Frustrated array of π junctions on the breathing kagome lattice: moment bootstrap

On the infinite breathing kagome lattice (up and down triangles share corners), each site has a phase θ and an integer charge n = −i∂/∂θ. A site has 2 up bonds and 2 down bonds. With θ_ij = θ_i − θ_j,
H = ½ Σ n_i² + (1/3) Σ_up cos θ_ij + (1/6) Σ_down cos θ_ij.
Bound the ground-state energy per site, e.

Bounds and proved ranges are rounded outwards (lower ends down, upper ends up). Gaps come from the rounded bounds.

A first lower bound is an uncertainty relation. Let C + iS = −(1/3) Σ_up exp i(θ − θ_j) − (1/6) Σ_down exp i(θ − θ_j) around a site, so that C² + S² ≤ 1. For A = n − i(0.6)S, A†A ≥ 0 reads n² ≥ 0.6C − 0.36S². A site's energy is at least ½n² − ½C ≥ 0.18C² − 0.2C − 0.18, so e ≥ −53/225.

Trial states give the upper bounds 0.0001 from a mean-field product with |⟨exp iθ⟩| = 0.002 to 0.003; −0.0393 from a product of clusters of 3 sites.

The bootstrap works with the moments of a large periodic lattice's ground state, which stays a ground state when averaged over the space group, complex conjugation, the global phase and (θ, n) → (−θ, −n). Let 1 be a neighbour of site 0 across an up bond and 2 be a neighbour across a down bond, with a prime for another such neighbour, and average over the choices. Products are Weyl-ordered. Then
e = ½⟨n²⟩ + (1/3)⟨cos(θ₀ − θ₁)⟩ + (1/6)⟨cos(θ₀ − θ₂)⟩.
Minimizing this under constraints that the ground state obeys gives a lower bound. For any operators O, the matrix ⟨O†O′⟩ is positive (positivity), and ⟨[H, O]⟩ = 0 (stationarity). As no O can lower the energy, the matrix G(O, O′) = ½⟨O†[H, O′] + O′†[H, O]⟩ is positive too (stability). For example,
⟨[H, n₀ exp i(θ₀ − θ₁)]⟩ = 1/6 + (1/6)⟨cos(θ₁ − θ₁′)⟩ + (1/6)⟨cos(θ₁ − θ₂)⟩ − ⟨n₀n₁ cos(θ₀ − θ₁)⟩ + ⟨n₀² cos(θ₀ − θ₁)⟩ − (1/6)⟨cos(2θ₀ − 2θ₁)⟩ − (1/6)⟨cos(2θ₀ − θ₁ − θ₁′)⟩ − (1/6)⟨cos(2θ₀ − θ₁ − θ₂)⟩ = 0
⟨[H, n₀ exp i(θ₀ − θ₂)]⟩ = 1/12 + (1/3)⟨cos(θ₁ − θ₂)⟩ + (1/12)⟨cos(θ₂ − θ₂′)⟩ − ⟨n₀n₂ cos(θ₀ − θ₂)⟩ + ⟨n₀² cos(θ₀ − θ₂)⟩ − (1/12)⟨cos(2θ₀ − 2θ₂)⟩ − (1/3)⟨cos(2θ₀ − θ₁ − θ₂)⟩ − (1/12)⟨cos(2θ₀ − θ₂ − θ₂′)⟩ = 0
G(n, n) = −(1/3)⟨cos(θ₀ − θ₁)⟩ − (1/6)⟨cos(θ₀ − θ₂)⟩
G(exp(iθ), exp(iθ)) = 1/2
G(n exp(iθ), n exp(iθ)) = 1/8 + (3/2)⟨n²⟩ − (1/3)⟨cos(θ₀ − θ₁)⟩ − (1/6)⟨cos(θ₀ − θ₂)⟩
G(exp(iθ), n exp(iθ)) = 1/4 + ⟨n²⟩

The first rung is positivity for the operators 1, n₀, and n_j and exp ±iθ_0j for the 4 neighbours j of site 0. Later rungs add stationarity and stability, which grow with the moments in use, and these groups of operators (not counting any that the first rung has):
phases (27 operators): exp iθ within three steps
far (28 operators): n and exp iθ_ij on bonds with an end within one step
two-step (28 operators): exp iθ_ik for two-step paths ijk that contain site 0
doubles (44 operators): exp 2iθ_ij on bonds at site 0, and exp ±i(θ_ji + θ_jk) for paths ijk that contain site 0
kicks (26 operators): exp iθ_i times 1, n_i, n_j or exp iθ_ij on the same bonds
currents (16 operators): n_i exp ±iθ_ij there
Each dual certificate is checked in interval arithmetic. Its residual is controlled by a priori bounds from ⟨n²⟩ ≤ 1.0, which holds because e is at most the energy of n = 0.

Each row keeps the earlier constraints. Where there was a choice, the first column shows the gap that each candidate would leave, and the best was taken. Gaps to −0.0393 are relative to the best trial state's gain over the state n = 0, which is 0.0393.
gap if added | added | moments | largest matrix | e ≥ | gap | seconds (other candidates excluded)
– | first rung | 15 | 14 | −0.0985 | 151% | 0.02
phases 151%, far 140%, two-step 114%, doubles 85%, kicks 72%, currents 73%, stationarity 151%, stability 151% | kicks | 53 | 26 | −0.0676 | 72% | 0.02
phases 71%, far 72%, two-step 72%, doubles 66%, currents 72%, stationarity 69%, stability 72% | doubles | 225 | 58 | −0.0653 | 66% | 0.1
phases 64%, far 62%, two-step 58%, currents 52%, stationarity 64%, stability 66% | currents | 243 | 74 | −0.0597 | 52% | 0.1
phases 50%, far 48%, two-step 44%, stationarity 51%, stability 50% | two-step | 453 | 102 | −0.0565 | 44% | 0.4
phases 44%, far 43%, stationarity 43%, stability 43% | far | 610 | 126 | −0.0563 | 43% | 0.7
phases 43%, stationarity 43%, stability 43% | stationarity | 610 | 126 | −0.0561 | 43% | 0.7
phases 42%, stability 42% | stability | 1202 | 126 | −0.0558 | 42% | 4
– | phases | 1464 | 126 | −0.0557 | 42% | 5
The last rung has 153 stationarity equations. Its gap is 50% without currents, 46% without doubles, 45% without two-step, 43% without stationarity and still 42% without any one of stability, far, kicks or phases.

Some optimal moments of the first and last rungs follow. They are uncertified, and quantities at an optimum use their unrounded values. Extremizing a moment on the last rung, with the energy held below the best trial state's, proves a range for it. A dash marks a first-rung moment that isn't in e, or a range that wasn't calculated.
moment | first rung | last rung | proved range
⟨n²⟩ | 0.09 | 0.09 | 0.05 to 0.17
⟨cos(θ₀ − θ₁)⟩ | −0.289 | −0.217 | −0.257 to −0.159
⟨cos(θ₀ − θ₂)⟩ | −0.29 | −0.17 | −0.24 to −0.05
⟨n₀n₁⟩ | – | −0.030 | –
⟨cos(2θ₀ − 2θ₁)⟩ | – | 0.005 | –
At the last optimum, G(exp(iθ), n exp(iθ))² ≤ G(exp(iθ), exp(iθ)) G(n exp(iθ), n exp(iθ)) reads 0.341² ≤ 0.500 × 0.363. In all, −0.0557 ≤ e ≤ −0.0393. Fitted to the last rung's moments, the operator A ≈ n₀ + 0.28i Σ_up sin θ_0j + 0.17i Σ_down sin θ_0j + 0.0086i Σ_up sin 2θ_0j + 0.0035i Σ_down sin 2θ_0j has ⟨A†A⟩ = 0.0020 before rounding, against 0.091 for its first term alone, so its square is a nearly tight constraint.

With kicks, doubles, currents, two-step and far added, at other Josephson couplings:
factor | e ≥ | trial state's e | ⟨n²⟩
1/4 | −0.00409 | −0.00318 | 0.002 to 0.017
1/2 | −0.0157 | −0.0116 | 0.007 to 0.064
2 | −0.178 | −0.119 | 0.03 to 0.49
4 | −0.488 | −0.398 | 0.12 to 0.81